Local-energy lower bounds in the S sector of (d̄, τ⁻, t)

Particle 1 is an antideuteron of mass 1.056, 2 is a tau of mass 1, and 3 is a triton of mass 1.581, idealized as nonrelativistic point charges in continuous space. With ħ, e and the tau's mass set to 1,
H = p₁²/2.112 + p₂²/2 + p₃²/3.162 − 1/r₁ − 1/r₂ + 1/r₁₂,
where r₁ and r₂ are measured from particle 3 and p₃ = −p₁ − p₂.
The S sector has L = 0 and even parity. Its continuum starts at E∞ = −0.31655972…, the 1s energy of (d̄, t), whose reduced mass is about 0.6331. Bound the bottom E₁ of its spectrum from below without knowing any higher level, with gaps relative to |E∞|.

Bounds and the final range are rounded outwards (lower ends down, upper ends up). Gaps come from the printed numbers.

Barta's inequality. Take φ = exp(−S), which needn't be normalizable. Writing ψ = φf gives ⟨H⟩ = ∫ |φ|² Σᵢ|∇ᵢf|²/(2mᵢ) + ⟨Hφ/φ⟩, so E₁ is at least the infimum of the local energy Hφ/φ = V + Σᵢ(ΔᵢS − |∇ᵢS|²)/(2mᵢ). The poles of the potential V cancel if S's slope in each distance is exactly that pair's reduced mass times its attraction, here 0.63311945 × 1, (1581/2581) × 1 and −(132/257) × 1. That gives S₀ ≈ 0.633119r₁ + 0.612553r₂ − 0.513619r₁₂ and, with θᵢ the angle at particle i,
Hφ/φ ≈ −0.880 + 0.308 cos θ₁ + 0.315 cos θ₂ − 0.245 cos θ₃.
This is least on a straight line, since a stationary triangle would need all three cosines' coefficients to share a strict sign. With particle 1, 2 or 3 in the middle it is −1.118, −1.132 or −0.012, so E₁ ≥ −1.132. Dropping the repulsion and p₃² gives −1.028, which is better. From above, 126 Hylleraas terms give E₁ ≤ −0.32607.

Cubic corrections. Take S = S₀ + P/(ℓ² + r₁² + r₂²) with ℓ = 4, where the cubic P leaves those slopes unchanged wherever two particles meet. Hφ/φ is concave in P, so the best P solves a convex problem. Its terms were dropped one at a time, always the one least missed on a sample of triangles. The table admits them in the reverse order, and gives the best bound so far:
term added | E₁ ≥ | gap/|E∞|
r₁₂² | −1.132 | 2.5
r₁(r₂² − r₁₂²) | −1.122 | 2.5
r₂(r₁² − r₁₂²) | −0.831 | 1.6
r₂³ | −0.831 | 1.6
r₁³ | −0.708 | 1.2
r₁₂³ | −0.689 | 1.1
[r₁r₂(r₁ + r₂ − r₁₂) + r₁₂(r₁² + r₂²)/2] | −0.576 | 0.79
r₁² | −0.571 | 0.77
r₂² | −0.542 | 0.68
r₁₂(r₁² − r₂²) | −0.542 | 0.68
With all the terms, ℓ = 1 gives −0.659, ℓ = 8 gives −0.615 and ℓ = 20 gives −0.831.

Certificates. Clearing denominators turns Hφ/φ − E into a polynomial of degree 11, and its Bernstein coefficients are checked to be nonnegative on boxes of size and shape that cover all triangles, however large. With P's coefficients rounded, which can cost a little,
P = 1.6r₁₂² − 0.24r₁(r₂² − r₁₂²) − 0.23r₂(r₁² − r₁₂²) proves E₁ ≥ −0.835;
P = 1.5r₁₂² − 0.2r₁³ − 0.2r₂³ − 0.14r₁(r₂² − r₁₂²) − 0.15r₂(r₁² − r₁₂²) proves E₁ ≥ −0.716;
P = 1.1r₁² + r₂² + 1.3r₁₂² − 0.59r₁³ − 0.58r₂³ − 0.32r₁₂³ − 0.5r₁(r₂² − r₁₂²) − 0.5r₂(r₁² − r₁₂²) + 0.55[r₁r₂(r₁ + r₂ − r₁₂) + r₁₂(r₁² + r₂²)/2] proves E₁ ≥ −0.547. On a few triangles, the local energy of S₀ compares as follows with that for the last P, whose three parts use the unrounded slopes:
r₁, r₂, r₁₂ | Hφ/φ for S₀ | S's three slopes | V | terms linear in S | quadratic term | Hφ/φ
1, 2, 2 | −0.59 | 0.673, 0.546, −0.150 | −1.000 | 1.291 | −0.586 | −0.295
1, 5, 6 | −0.01 | 0.724, 0.193, −0.00314 | −1.03 | 1.16 | −0.35 | −0.22
2, 1, 1 | −1.13 | 0.539, 0.627, −0.280 | −0.500 | 0.916 | −0.873 | −0.457
2, 3, 4 | −0.33 | 0.606, 0.402, 0.0145 | −0.583 | 0.482 | −0.395 | −0.496
2, 10, 10 | −0.57 | 0.686, −0.0326, 0.0497 | −0.50 | 0.51 | −0.38 | −0.37
3, 4, 5 | −0.44 | 0.484, 0.263, 0.0785 | −0.38 | 0.18 | −0.29 | −0.49
5, 2, 4 | −0.85 | 0.133, 0.583, 0.0534 | −0.45 | 0.46 | −0.32 | −0.31
6, 8, 10 | −0.44 | 0.394, 0.0952, 0.0993 | −0.19 | 0.01 | −0.17 | −0.35

What holds the cubic bound down at ℓ = 4. The dual optimum (uncertified) is a distribution over the triangles where Hφ/φ is least. Each row merges nearby triangles and shows the heaviest:
weight | r₁, r₂, r₁₂
51% | 3.09, 3.19, 5.33
19% | infinitely large, as 1.00 : 1.00 : ≈ 0 (flat)
14% | 1.32, 1.32, ≈ 0 (flat)
6% | 3.01, ≈ 0, 3.01 (flat)
5% | ≈ 0, 2.84, 2.84 (flat)
3% | infinitely large, as 1.00 : ≈ 0 : 1.00 (flat)
2% | all others

Higher degrees. Take S = S₀ + P/(ℓ² + r₁² + r₂²)ⁿ, with P of degree 2n + 1 and ℓ from a coarse scan:
n | coefficients | ℓ | E₁ ≥ | gap/|E∞| | seconds
1 | 10 | 4 | −0.542 | 0.68 | 0.8
2 | 40 | 4 | −0.3626 | 0.12 | 5
3 | 98 | 4 | −0.33311 | 0.022 | 30
So −0.33311 ≤ E₁ ≤ −0.32607. The binding energy lies between 0.00951 and 0.01656.